A particle in a polyomino of 20 squares

· · A B C D ·
· E F G H I J
· K L M N O ·
P Q R S T · ·

A to T are unit squares. Bound the lowest eigenvalue λ of the continuum −∇² in the lettered region, with ψ = 0 on its walls. Then bound the probabilities of some well-occupied squares.

Bounds, including those on probabilities, are rounded outwards (lower ones down, upper ones up). Gaps and the probabilities' ranges come from the printed bounds.

Enlarging the region lowers λ, so the enclosing 7×4 box gives λ ≥ π²(1/49 + 1/16) ≥ 0.8182. Rounding it into a disc of the same area 20 also lowers it (Faber–Krahn), so λ ≥ 2.4048²π/20 ≥ 0.9084. Along a wall-to-wall chord of length ℓ, the kinetic energy is at least π²/ℓ² per unit probability. Summed over the axis-parallel chords through a point, 1/ℓ² is 1/36 + 1/16 = 13/144 in F, G and H; 1/25 + 1/16 = 41/400 in L, M, N, R, S and T; 1/16 + 1/16 = 1/8 in A, B and C; 1/36 + 1/9 = 5/36 in E and I; 1/25 + 1/9 = 34/225 in K, O and Q; 1/16 + 1/9 = 25/144 in D; and no less in J and P. So λ ≥ 13π²/144 ≥ 0.8910.

The inscribed 4×3 rectangle ABCDFGHILMNO gives λ ≤ 25π²/144 ≤ 1.714. A better trial state mixes the normalized ground states of three rectangles, each extended by zero: u₁ on ABCDFGHILMNO (4×3, level 1.714), u₂ on EFGHKLMNQRST (4×3, level 1.714) and u₃ on EFGHIKLMNO (5×2, level 2.863). Where they overlap, (∫uᵢuⱼ, ∫∇uᵢ·∇uⱼ) is (0.460, 0.163) for u₁u₂; (0.754, 1.12) for u₁u₃ and u₂u₃. These are rounded to the safe side, and ψ = 5u₁ + 5u₂ − u₃ has ∫ψ² ≥ 58.92 and ∫|∇ψ|² ≤ 74.313, so λ ≤ 1.262.

Hersch's method gives each shared edge its own number p, and adds p∫ψ² over that edge to the energy on one side and −p∫ψ² on the other, which changes nothing in total. Each square then separates into intervals with these Robin coefficients at their ends (∞ at walls), and λ is at least the lowest square's level. The table gives each interval's two coefficients and its ground state, with rounded constants and coordinates measured within the square, and adds up the exact levels, each rounded down.

square | x ends: ground state | y ends: ground state | level ≥
A | (∞, −0.38): sin(1.28x) | (−1.17, ∞): sinh(0.726(1−y)) | 1.645 − 0.528 = 1.117
B | (0.38, 0.15): cos(0.704x − 0.49) | (−0.79, ∞): sin(0.777(1−y)) | 0.496 + 0.604 = 1.100
C | (−0.15, 0.69): cos(0.607x + 0.24) | (−0.74, ∞): sin(0.861(1−y)) | 0.368 + 0.740 = 1.108
D | (−0.69, ∞): sin(0.935(1−x)) | (−0.92, ∞): sin(0.486(1−y)) | 0.874 + 0.236 = 1.110
E | (∞, −1.32): sinh(1.01x) | (−0.16, ∞): sin(1.46(1−y)) | −1.024 + 2.136 = 1.112
F | (1.32, −0.32): sin(0.656x + 0.46) | (−0.12, 1.17): cos(0.816y + 0.15) | 0.429 + 0.665 = 1.094
G | (0.32, 0.18): cos(0.690x − 0.43) | (0, 0.79): cos(0.787y) | 0.475 + 0.619 = 1.094
H | (−0.18, 0.76): cos(0.608x + 0.29) | (0.12, 0.74): cos(0.854y − 0.14) | 0.369 + 0.728 = 1.097
I | (−0.76, 2.97): sinh(0.165(1−x) + 0.056) | (0.38, 0.92): cos(1.06y − 0.34) | −0.028 + 1.122 = 1.094
J | (−2.97, ∞): sinh(2.95(1−x)) | (∞, ∞): sin(πy) | −8.726 + 9.869 = 1.143
K | (∞, −0.84): sin(0.682x) | (0.54, 0.16): cos(0.795y − 0.60) | 0.464 + 0.632 = 1.096
L | (0.84, −0.22): cos(0.599x − 0.95) | (0.76, 0.12): cos(0.861y − 0.72) | 0.359 + 0.741 = 1.100
M | (0.22, 0.29): cos(0.699x − 0.31) | (0.78, 0): cos(0.783(1−y)) | 0.488 + 0.613 = 1.101
N | (−0.29, 1.17): sin(0.644(1−x) + 0.50) | (1.2, −0.12): cos(0.824y − 0.97) | 0.415 + 0.679 = 1.094
O | (−1.17, ∞): sinh(0.726(1−x)) | (∞, −0.38): sin(1.28y) | −0.528 + 1.645 = 1.117
P | (∞, −2.97): sinh(2.95x) | (∞, ∞): sin(πy) | −8.726 + 9.869 = 1.143
Q | (2.97, −0.81): sinh(0.379x + 0.13) | (∞, −0.54): sin(1.12y) | −0.144 + 1.259 = 1.115
R | (0.81, −0.17): cos(0.642x − 0.90) | (∞, −0.76): sin(0.828y) | 0.411 + 0.686 = 1.097
S | (0.17, 0.34): cos(0.695x − 0.24) | (∞, −0.78): sin(0.795y) | 0.482 + 0.631 = 1.113
T | (−0.34, ∞): sin(1.32(1−x)) | (∞, −1.2): sinh(0.790y) | 1.738 − 0.625 = 1.113

Hence λ ≥ 1.094, set by F, G, I and N. Subdividing tightens this. Each row below uses the optimal p on its grid for the lower bound, and Rayleigh–Ritz with piecewise biquadratic functions for the upper one. Graded parts grow as 1:3:5:… from both ends.

parts per side | numbers p | functions | lower | upper | gap/upper | time
1 | 29 | 59 | 1.100 | 1.149 | 4.3% | 9 ms
2 equal | 138 | 277 | 1.118 | 1.144 | 2.3% | 20 ms
4 equal | 596 | 1193 | 1.129 | 1.142 | 1.1% | 60 ms
8 equal | 2472 | 4945 | 1.1353 | 1.1405 | 0.46% | 0.2 s
8 graded | 2472 | 4945 | 1.1373 | 1.1401 | 0.25% | 0.2 s
16 graded | 10064 | 20129 | 1.13919 | 1.13999 | 0.070% | 2.0 s

The certificate's 1.094 closes 80% of the gap between Faber–Krahn's 0.9084 and the upper bound 1.13999.

Add a potential ±v where the ground state has probability P. As a trial state it gives λ(±v) ≤ λ ± vP, so with λ ≤ 1.13999, Hersch's lower bounds on λ(+v) and λ(−v) confine P.

place | v | λ(+v) ≥ | λ(−v) ≥ | proved range of P | best trial state
G | 0.2 | 1.17255 | 1.10308 | 16.2% to 18.5% | 17.4%
M | 0.2 | 1.17236 | 1.10325 | 16.1% to 18.4% | 17.3%
H | 0.2 | 1.16188 | 1.11350 | 10.9% to 13.3% | 12.1%
L | 0.2 | 1.16059 | 1.11485 | 10.3% to 12.6% | 11.4%